The Hartree–Fock weight in boron trifluoride, from energy moments

Boron trifluoride, BF₃, is trigonal planar, in the yz plane with one bond along z. It has B–F = 1.31 Å. Ĥ is the Coulomb Hamiltonian of 24 electrons (8 more are frozen) in 14 orbitals: 3a₁′² 2e′⁴ 4a₁′² 3e′⁴ 1a₂″² 4e′⁴ 1e″⁴ 1a₂′² of Hartree–Fock (RHF) in cc-pVDZ, and the lowest 2 of the 4 virtual combinations closest to the STO-3G space. Its rounded integrals define a finite-basis problem, not the continuum one. Energies are in mEh, with totals counted from E(RHF) = −323.201 Eh. The Fock levels are 3a₁′ −1690 (82% on F), 2e′ −1647 (85% on F), 4a₁′ −858 (85% on F), 3e′ −812 (84% on F), 1a₂″ −761 (79% on F), 4e′ −696 (100% on F), 1e″ −682 (100% on F), 1a₂′ −657 (100% on F), 2a₂″ 258 (80% on B) and 5a₁′ 492 (68% on B). Percentages are uncertified weights of orbitals on sets of like atoms and, below, of vectors in excitations i → a of the RHF determinant (only the largest are listed).

ψ is the lowest of 861 ¹A₁ states (in C₂v), with energy E₀. Bound w = |⟨Φ|ψ⟩|², for the RHF determinant Φ, from its Lanczos coefficients a_k (diagonal) and b_k, which encode its energy moments, and a sharp floor under the second level. Bounds are rounded outwards. Widths are taken from the printed bounds; other table entries, intermediate steps and diagnostics use unrounded values.

As exceptions, (V/D)², the share of the variance and the share of the slack come from the printed numbers.

The second ¹A₁ level (91% 1e″ → 2a₂″), rounded down, is β = 558. A verified Cholesky factorization of Ĥ − β plus a rank-one term proves that only ψ lies below it (this step needs the whole matrix, and is not timed below). So w is Φ's whole weight below 558. These are the heaviest excitations in ψ, each with the norm V and mean energy D of its part of ĤΦ, and the first-order weight (V/D)² (all uncertified):
excitation | coupling V | energy D | (V/D)² | weight in ψ
4e′ 1e″ → 2a₂″ 5a₁′ | 69 | 1509 | 0.0021 | 0.0017
3e′ 1e″ → 2a₂″ 5a₁′ | 77 | 1730 | 0.0020 | 0.0016
4a₁′ 1a₂″ → 2a₂″ 5a₁′ | 77 | 1828 | 0.0018 | 0.0015
1e″² → 2a₂″² | 68 | 1631 | 0.0017 | 0.0015
1a₂″² → 2a₂″² | 57 | 1483 | 0.0015 | 0.0011

Their V² make up 48% of the variance, b₁² = 226.90². With a₁ = 0, Cantelli's inequality gives w ≥ 558²/(558² + 226.90²) ≈ 0.858. Next, a₂ = 2522.29, so the Ritz values are 1261.145 ∓ √(1261.145² + 226.90²) = −20.25 and 2542.54. As E₀ is below the first, averaging (Ĥ − 2542.54)² in Φ gives w ≤ (226.90² + 2542.54²)/2562.79² ≈ 0.993 (Gauss). For the other side, the pivots of the Lanczos matrix minus β start from d₁ = −558, with d₂ = 2522.29 − 558 + 226.90²/558 = 2056.6. Closing the chain with a* = β + b₂²/d₂ = 558 + 933.14²/2056.6 = 981.4 makes β an eigenvalue, with the levels −30.4, 558 and 2976.1 (Gauss–Radau) and the lowest eigenvector (1, −0.1341, 0.1237). No spectrum with these moments has less weight below β (Chebyshev–Markov–Stieltjes), so w ≥ 1/(1 + 0.1341² + 0.1237²) ≈ 0.967.

Repeating this for 9 steps (3 ms to find a_k and b_k), the lowest levels also enclose E₀ (Lehmann, Ritz). The last column uses the uncertified w = 0.98745:
k | a_k | b_k | d_k | a* | E₀ ≥ | E₀ ≤ | w ≥ | w ≤ | width/(1 − w)
1 | 0 | 227 | −558 | 466 | −92.3 | 0 | 0.858 | 1 | 11
2 | 2522 | 933 | 2057 | 981 | −30.5 | −20.2 | 0.967 | 0.993 | 2.1
3 | 3373 | 1446 | 2391 | 1432 | −24.5 | −22.4 | 0.9834 | 0.9896 | 0.49
4 | 4085 | 2209 | 2653 | 2398 | −23.59 | −22.94 | 0.9863 | 0.9888 | 0.20
5 | 4087 | 1949 | 1689 | 2807 | −23.43 | −23.18 | 0.9869 | 0.9881 | 0.096
6 | 4746 | 1713 | 1939 | 2071 | −23.358 | −23.285 | 0.98724 | 0.98766 | 0.033
7 | 4210 | 1774 | 2139 | 2030 | −23.334 | −23.311 | 0.98738 | 0.98753 | 0.012
8 | 4242 | 1987 | 2212 | 2343 | −23.3263 | −23.3188 | 0.987428 | 0.987484 | 0.0045
9 | 4006 | 1500 | 1663 | 1911 | −23.3241 | −23.3218 | 0.987445 | 0.987463 | 0.0014

At k = 3, 65% of the slack is in the lower bound, whose spectrum puts 0.0086 at 558. The true second level has no weight, and the heaviest excited levels have 0.0019 at 645 (92% 1a₂″ → 2a₂″), 0.0024 at 2010 (36% 4a₁′ 1a₂″ → 2a₂″ 5a₁′) and 0.0018 at 2238 (35% 4a₁′² → 5a₁′²), uncertified. Lowering β to 267 or 93 would leave w ≥ 0.969 or 0.893. Knowing E₀ = −23.32 would give Eckart's w ≥ 558/581.32 ≈ 0.959, and Gordon's w ≤ 1/(1 + (23.32/226.90)²) ≈ 0.990, and then [0.9845, 0.9882] at k = 2, [0.98693, 0.98776] at k = 3 and [0.98726, 0.98754] at k = 4.

Varying B–F, with new orbitals each time:
B–F | b₁ | a₂ | b₂ | β | w ≥ (Cantelli) | w at k = 2 | w later | heaviest excitation
1.10 Å | 236 | 3057 | 1036 | 760 | 0.912 | [0.981, 0.995] | [0.9894, 0.9925] at k = 3 | 0.22% 1e″² → 2a₂″²
1.31 Å | 227 | 2522 | 933 | 558 | 0.858 | [0.967, 0.993] | [0.9863, 0.9888] at k = 4 | 0.17% 4e′ 1e″ → 2a₂″ 5a₁′
1.50 Å | 215 | 2065 | 857 | 430 | 0.799 | [0.947, 0.990] | [0.9802, 0.9829] at k = 5 | 0.26% 4a₁′ 1a₂″ → 2a₂″ 5a₁′
1.80 Å | 207 | 1495 | 792 | 269 | 0.627 | [0.864, 0.982] | [0.9585, 0.9629] at k = 6 | 1.0% 4e′² → 5a₁′²
2.10 Å | 222 | 1108 | 780 | 106 | 0.185 | [0.496, 0.965] | [0.8982, 0.9002] at k = 9 | 6.1% 4e′² → 5a₁′²

So w falls at each step from 1.10 Å to 2.10 Å.